A particle in a polyiamond of 41 triangles

·· ·· ▼A ▲B ·· ▲C ·· ·· ·· ··
·· ▼D ▲E ▼F ▲G ▼H ▲I ▼J ·· ··
·· ▲K ▼L ▲M ▼N ▲O ▼P ▲Q ·· ▲R
▲S ▼T ▲U ▼V ▲W ▼X ▲Y ▼Z ▲a ▼b
·· ▲c ▼d ▲e ▼f ▲g ▼h ▲i ▼j ▲k
·· ▼l ·· ▼m ▲n ·· ·· ▼o ·· ··

These equilateral triangles of side 1 are joined along their common edges. Bound the lowest eigenvalue λ₁ of the continuum −∇² with hard walls. How fast do the bounds converge?

Bounds are rounded outwards (lower ones down, upper ones up), and the tabulated levels μ are rounded down. Gaps and errors come from the printed numbers.

The area is 41√3/4, so Faber–Krahn gives λ₁ ≥ 1.023. Along the three lattice directions, chord lengths ℓ are at most (6, 5, 5) in X; (6, 5, 4) in G, N and O; (5, 5, 4) in H, I, P, U, V, W, d, e and f. Each chord costs at least π²/ℓ², |∇ψ|² is 2/3 of the three squared derivatives' sum, and no triangle, listed or not, has a smaller Σ1/ℓ² than the first, so λ₁ ≥ (2π²/3)(1/36 + 1/25 + 1/25) ≥ 0.7091.

Crouzeix–Raviart functions are linear on each triangle and match only at edge midpoints. Their lowest level μ obeys μu = 16u − 4s, where s sums u over the other edges of an edge's two triangles. By Collatz–Wielandt, the largest s/u for any positive u on the 48 inner edges bounds μ from below:

edge | u | s | s/u ≤
AB | 8 | 29 | 3.625
BF | 29 | 8 + 43 + 56 = 107 | 3.690
CH | 27 | 56 + 44 = 100 | 3.704
DE | 25 | 43 + 49 = 92 | 3.680
EF | 43 | 29 + 25 + 49 + 56 = 159 | 3.698
EL | 49 | 25 + 43 + 41 + 72 = 181 | 3.694
FG | 56 | 29 + 43 + 56 + 79 = 207 | 3.697
GH | 56 | 27 + 56 + 79 + 44 = 206 | 3.679
GN | 79 | 56 + 56 + 89 + 90 = 291 | 3.684
HI | 44 | 27 + 56 + 26 + 52 = 161 | 3.660
IJ | 26 | 44 + 52 = 96 | 3.693
IP | 52 | 44 + 26 + 75 + 45 = 190 | 3.654
KL | 41 | 49 + 31 + 72 = 152 | 3.708
KT | 31 | 41 + 22 + 50 = 113 | 3.646
LM | 72 | 49 + 41 + 89 + 88 = 267 | 3.709
MN | 89 | 79 + 72 + 88 + 90 = 329 | 3.697
MV | 88 | 72 + 89 + 76 + 89 = 326 | 3.705
NO | 90 | 79 + 89 + 75 + 91 = 334 | 3.712
OP | 75 | 52 + 90 + 91 + 45 = 278 | 3.707
OX | 91 | 90 + 75 + 91 + 81 = 337 | 3.704
PQ | 45 | 52 + 75 + 39 = 166 | 3.689
QZ | 39 | 45 + 59 + 40 = 144 | 3.693
Rb | 6 | 20 | 3.334
ST | 22 | 31 + 50 = 81 | 3.682
TU | 50 | 31 + 22 + 76 + 54 = 183 | 3.660
UV | 76 | 88 + 50 + 54 + 89 = 281 | 3.698
Ud | 54 | 50 + 76 + 29 + 45 = 200 | 3.704
VW | 89 | 88 + 76 + 91 + 75 = 330 | 3.708
WX | 91 | 91 + 89 + 75 + 81 = 336 | 3.693
Wf | 75 | 89 + 91 + 53 + 45 = 278 | 3.707
XY | 81 | 91 + 91 + 59 + 59 = 300 | 3.704
YZ | 59 | 39 + 81 + 59 + 40 = 219 | 3.712
Yh | 59 | 81 + 59 + 39 + 39 = 218 | 3.695
Za | 40 | 39 + 59 + 20 + 28 = 146 | 3.650
ab | 20 | 6 + 40 + 28 = 74 | 3.700
aj | 28 | 40 + 20 + 27 + 15 = 102 | 3.643
cd | 29 | 54 + 8 + 45 = 107 | 3.690
cl | 8 | 29 | 3.625
de | 45 | 54 + 29 + 53 + 29 = 165 | 3.667
ef | 53 | 75 + 45 + 29 + 45 = 194 | 3.661
em | 29 | 45 + 53 + 8 = 106 | 3.656
fg | 45 | 75 + 53 + 39 = 167 | 3.712
gh | 39 | 59 + 45 + 39 = 143 | 3.667
hi | 39 | 59 + 39 + 27 + 18 = 143 | 3.667
ij | 27 | 28 + 39 + 18 + 15 = 100 | 3.704
io | 18 | 39 + 27 = 66 | 3.667
jk | 15 | 28 + 27 = 55 | 3.667
mn | 8 | 29 | 3.625

So μ ≥ 16 − 4×219/59 = 68/59, from YZ. Liu's bound 1/λ₁ ≤ 1/μ + (0.1893h)² allows for what such functions miss on triangles of side h. With h = 1 it gives λ₁ ≥ 1.106. From above, take a continuous piecewise linear ψ with these values on the lattice with h = 1/2, where dots lie on the wall:

         ·   ·   ·       ·
           ·   0   ·   ·   ·
     ·   ·   ·   3   ·   3   ·   ·   ·
       ·   3   6   8   8   6   3   ·
         ·   8  12  14  13   8   ·       ·
       ·   7  14  18  18  15   8   ·   ·   ·
     ·   5  12  18  20  19  14   7   ·   0   ·
   ·   2   8  14  18  19  16  12   6   2   ·
 ·   ·   ·   8  13  15  14  12   8   4   ·
       ·   3   6   8   8   7   6   4   1   ·
     ·   1   ·   3   ·   ·   ·   2   ·   ·   ·
       ·   ·   ·   1   ·       ·   ·
         ·       ·   ·   ·       ·

With Σψ² = 6111 and Σψψ′ = 16602 over neighbouring pairs, λ₁ ≤ 32(18333 − 16602)/(18333 + 16602) ≤ 1.586. On finer meshes, the same two methods give:

h | edges | μ | lower | upper | gap/upper | time
1/2 | 219 | 1.3650 | 1.3485 | 1.5734 | 14% | 20 ms
1/4 | 930 | 1.420276 | 1.41577 | 1.49915 | 5.6% | 40 ms
1/8 | 3828 | 1.44203 | 1.44086 | 1.47309 | 2.2% | 0.1 s
1/16 | 15528 | 1.450759 | 1.45046 | 1.46332 | 0.88% | 1.4 s (also bounding λ₂ to λ₅)

Given λ₂ ≥ 3.27 from the last mesh, Lehmann–Goerisch with 4693 quartic functions narrows this to 1.456841 ≤ λ₁ ≤ 1.456894.

Against λ₁ ≈ 1.45687, halving h divides the lower bound's error by 2.64, 2.57 and 2.50 in turn, and the upper bound's by 2.76, 2.61 and 2.51. The widest corners are 300°, where ψ grows as r^(3/5), so the factor should tend to 2^(6/5) = 2.30 rather than 4.